Two-electron density-matrix bounds for triplet BSi⁻ at 3.7 Å, (8e, 8o)

The bond is stretched from 1.86 to 3.7 Å. H is the Coulomb Hamiltonian of 8 electrons in the 8 natural orbitals of a ³B₂ CASSCF/cc-pVDZ solution, with 6 inner orbitals (4 a₁, 1 b₁, 1 b₂) kept full. This finite model is defined by its integrals in double precision, and its lower bounds say nothing about the continuum.

Orbitals (C2v labels; main atomic weights):
1 (a₁): Si 3sσ
2 (a₁): B 2sσ
3 (b₁): π; B 2p 50%, Si 3p 48%
4 (a₁): Si 3pσ
5 (b₂): Si 3pπ
6 (b₁): π*; Si 3p 50%, B 2p 49%
7 (b₂): B 2pπ
8 (a₁): B 2pσ

The determinant Φ with occupations |22211000⟩ and unpaired spins up lies at −313.2846 hartree. E is H's lowest triplet eigenvalue, in millihartree (mEh) from there, and −E will be called the correlation energy. How closely does each positivity condition bound E, and what does it forbid?

Energy bounds are rounded outwards (lower ones down, upper ones up). The gaps and percentages that follow come from the printed numbers, and are rounded down where marked ≥.

⟨H⟩ is linear in the one- and two-electron density matrices (the moments), so its minimum under conditions that every state obeys is a lower bound, here certified in interval arithmetic. The minimizing moments are called the optimum. With annihilators a, occupations n = a†a and their total N, ⟨B†B⟩ ≥ 0 for any linear combination B of monomials aa (D), a†a† (Q) or a†a (G). For aaa (T1) or a†aa (T2), the three-electron terms cancel in ⟨B†B + BB†⟩ ≥ 0. With S_z = S = 1, the sum rules are ⟨X(N↑ − 5)⟩ = ⟨X(N↓ − 3)⟩ = ⟨XS₊⟩ = 0 for X = 1 or a†a. They fix 10 ↑↑, 15 ↑↓ and 3 ↓↓ electron pairs, and 3, 15 and 10 hole pairs. The 876 distinct moments fill blocks of these sizes.
operators | A₁ | A₂ | B₁ | B₂
D, Q, ΔS_z = 0 | 24 | 8 | 16 | 16
D, Q, ΔS_z = ±1 | 8 | 4 | 8 | 8
G, ΔS_z = 0 | 48 | 16 | 32 | 32
G, ΔS_z = ±1 | 24 | 8 | 16 | 16
T1, ΔS_z = ±1/2 | 64 | 48 | 56 | 56
T1, ΔS_z = ±3/2 | 12 | 16 | 14 | 14
T2, ΔS_z = ±1/2 | 224 | 144 | 184 | 184
T2, ΔS_z = ±3/2 | 64 | 48 | 56 | 56

H couples Φ by V = 42 mEh to a function with occupations |22111100⟩ that lies Δ = 113 above it, so those two alone reach about Δ/2 − √(V² + Δ²/4) = −14. Full CI (592 ³B₂ functions) gives a state Ψ with the leading weights |22211000⟩ 0.405, |22111100⟩ 0.276, |22011200⟩ 0.258, |20211020⟩ 0.012, |20111120⟩ 0.0079, |20011220⟩ 0.0075 and occupations 1.998, 1.897, 1.154, 1.000, 1.000, 0.846, 0.056, 0.049. With such a weight, Φ may lie well above the Hartree–Fock determinant, which would make relative gaps look smaller. Another triplet lies only about 20 mEh higher, so an optimum may resemble a mixture of states more than Ψ. Ψ proves E ≤ −154.845 and is numerically exact, so a lower bound's gap to that is its own slack. Among cheaper upper bounds, CISD (91 functions) gives −135.8, CISDT (288 functions) gives −145.5 and CISDTQ (502 functions) gives −154.816, with excitations counted by orbital occupations.

In the ladder, Pauli caps each spin orbital at one electron. An eigenvalue is the least value of a condition's mean square over B with coefficients of norm 1, and the last column has those below −10⁻⁵ of the next two conditions, at each optimum.
conditions | E ≥ | gap | gap over −E | seconds | eigenvalues
D | −4020 | 3865.155 | 2496% | 0.6 | Q −3.0, G −13
D+Pauli | −2924 | 2769.155 | 1788% | 0.8 | Q −1.0, G −5.3
DQ | −1607 | 1452.155 | 938% | 0.6 | G −2.2, T1 −0.38
DG | −193.0 | 38.155 | 25% | 0.9 | Q −0.090, T1 −0.10
DQG | −171.62 | 16.775 | 11% | 1.2 | T1 −0.033, T2 −0.050
DQG+T1 | −163.65 | 8.805 | 5.7% | 2.3 | T2 −0.028
DQG+T2 | −157.14 | 2.295 | 1.5% | 11 | T1 −0.0079
DQG+T1+T2 | −156.329 | 1.484 | 0.96% | 12 | –

D alone lets orbital 2 [B 2sσ] hold 3.96 electrons, and Pauli closes 28% of the D gap.

The D+Pauli optimum violates Q, for example on orbitals 2 [B 2sσ] and 7 [B 2pπ]. For B = a†₂↑a†₇↑, B†B = (1−n₂↑)(1−n₇↑) = 1 − n₂↑ − n₇↑ + n₂↑n₇↑ has the mean 0.024 in Ψ, but −0.996 in that optimum. In all, Q closes 48% of the D+Pauli gap. Imposing this inequality alone gives E ≥ −2852, or 5.5% of the gain from Q. All of Q on these 2 orbitals gives E ≥ −2636, or 22% of that gain.

The DQ optimum violates G, for example on orbitals 5 [Si 3pπ] and 7 [B 2pπ]. For B = a†₅↑a₇↓, B†B = (1−n₅↑)n₇↓ = n₇↓ − n₅↑n₇↓ has the mean 0.002 in Ψ, but −1.484 in that optimum. In all, G closes 99% of the DQ gap. Imposing this inequality alone gives E ≥ −1595, or 0.8% of the gain from G. All of G on these 2 orbitals gives E ≥ −1569, or 2.6% of that gain.

The DG optimum violates Q, for example on orbitals 1 [Si 3sσ] and 5 [Si 3pπ]. Take B₁ = a†₁↑a†₁↓ and B₂ = a†₅↑a†₅↓.
rounded mean of | Ψ | DG
B₁†B₁ = (1−n₁↑)(1−n₁↓) = 1 − n₁↑ − n₁↓ + n₁↑n₁↓ | 0.001 | 0.019
B₂†B₂ = (1−n₅↑)(1−n₅↓) = 1 − n₅↑ − n₅↓ + n₅↑n₅↓ | 0.000 | 0.018
B₁†B₂ = a₁↓a₁↑a†₅↑a†₅↓ = a†₅↑a†₅↓a₁↓a₁↑ | 0.000 | −0.039
In the last column the cross term's size exceeds the Cauchy–Schwarz limit √(0.019×0.018) = 0.018. For B = B₁ + B₂, ⟨B†B⟩ = 0.019 + 0.018 − 2×0.039 = −0.041, against 0.001 in Ψ. In all, Q closes 56% of the DG gap. Imposing this 2×2 block alone gives E ≥ −192.6, or 1.9% of the gain from Q. All of Q on these 2 orbitals gives E ≥ −192.6, or 1.9% of that gain.

The DQG optimum violates T1, for example on orbitals 2 [B 2sσ], 7 [B 2pπ] and 8 [B 2pσ]. For B = a₈↑a₇↓a₂↑ (braces are anticommutators), {B†, B} = n₂↑n₇↓n₈↑ + (1−n₂↑)(1−n₇↓)(1−n₈↑) = 1 − n₂↑ − n₇↓ − n₈↑ + n₂↑n₇↓ + n₂↑n₈↑ + n₇↓n₈↑ has the mean 0.004 in Ψ, but −0.021 in that optimum. In all, T1 closes 48% of the DQG gap. Imposing this inequality alone gives E ≥ −171.31, or 3.9% of the gain from T1. All of T1 on these 3 orbitals gives E ≥ −170.18, or 18% of that gain.

The DQG optimum violates T2, for example on orbitals 7 [B 2pπ] and 8 [B 2pσ]. For B = a†₈↓a₈↑a₇↓, {B†, B} = n₇↓n₈↑(1−n₈↓) + (1−n₇↓)(1−n₈↑)n₈↓ = n₈↓ + n₇↓n₈↑ − n₇↓n₈↓ − n₈↑n₈↓ has the mean 0.006 in Ψ, but −0.012 in that optimum. In all, T2 closes 86% of the DQG gap. Imposing this inequality alone gives E ≥ −171.55, or 0.5% of the gain from T2. All of T2 on these 2 orbitals gives E ≥ −171.55, or 0.5% of that gain.

The DQG+T1 optimum violates T2, for example on orbitals 2 [B 2sσ] and 4 [Si 3pσ]. For B = a†₂↑a₄↓a₂↓, {B†, B} = (1−n₂↑)n₂↓n₄↓ + n₂↑(1−n₂↓)(1−n₄↓) = n₂↑ − n₂↑n₂↓ − n₂↑n₄↓ + n₂↓n₄↓ has the mean 0.004 in Ψ, but −0.005 in that optimum. In all, T2 closes 83% of the DQG+T1 gap. Imposing this inequality alone gives E ≥ −163.63, or 0.3% of the gain from T2. All of T2 on these 2 orbitals gives E ≥ −163.51, or 1.9% of that gain.

The optima's moments, here and above, are uncertified. In this selection, n with no arrow counts both spins, and S is an orbital's spin.
rounded mean of | Ψ | DQG+T1+T2 | DQG+T1 | DQG | DQ
n₁ | 1.998 | 1.995 | 1.990 | 1.986 | 1.000
n₂ | 1.897 | 1.886 | 1.859 | 1.830 | 1.000
n₃ | 1.154 | 1.144 | 1.119 | 1.157 | 1.000
n₄ | 1.000 | 0.997 | 0.998 | 0.960 | 1.000
n₅ | 1.000 | 0.995 | 0.987 | 0.992 | 1.000
n₆ | 0.846 | 0.806 | 0.740 | 0.752 | 1.000
n₇ | 0.056 | 0.110 | 0.208 | 0.225 | 1.000
n₈ | 0.049 | 0.068 | 0.099 | 0.098 | 1.000
a†₆↑a†₆↓a₃↓a₃↑ | −0.341 | −0.321 | −0.279 | −0.290 | −1.125
a†₇↑a†₇↓a₂↓a₂↑ | −0.160 | −0.154 | −0.159 | −0.187 | 0.001
a†₈↑a†₈↓a₂↓a₂↑ | −0.127 | −0.128 | −0.149 | −0.166 | 0.003
S₄·S₅ | 0.247 | 0.240 | 0.225 | 0.218 | 0.063
S₅·S₆ | −0.085 | −0.071 | −0.054 | −0.062 | 0.063

So −156.329 ≤ E ≤ −154.845. CISD provably holds at least 135.8/171.62 ≥ 79.1% of the correlation energy by DQG, and 135.8/156.329 ≥ 86.8% by DQG+T1+T2.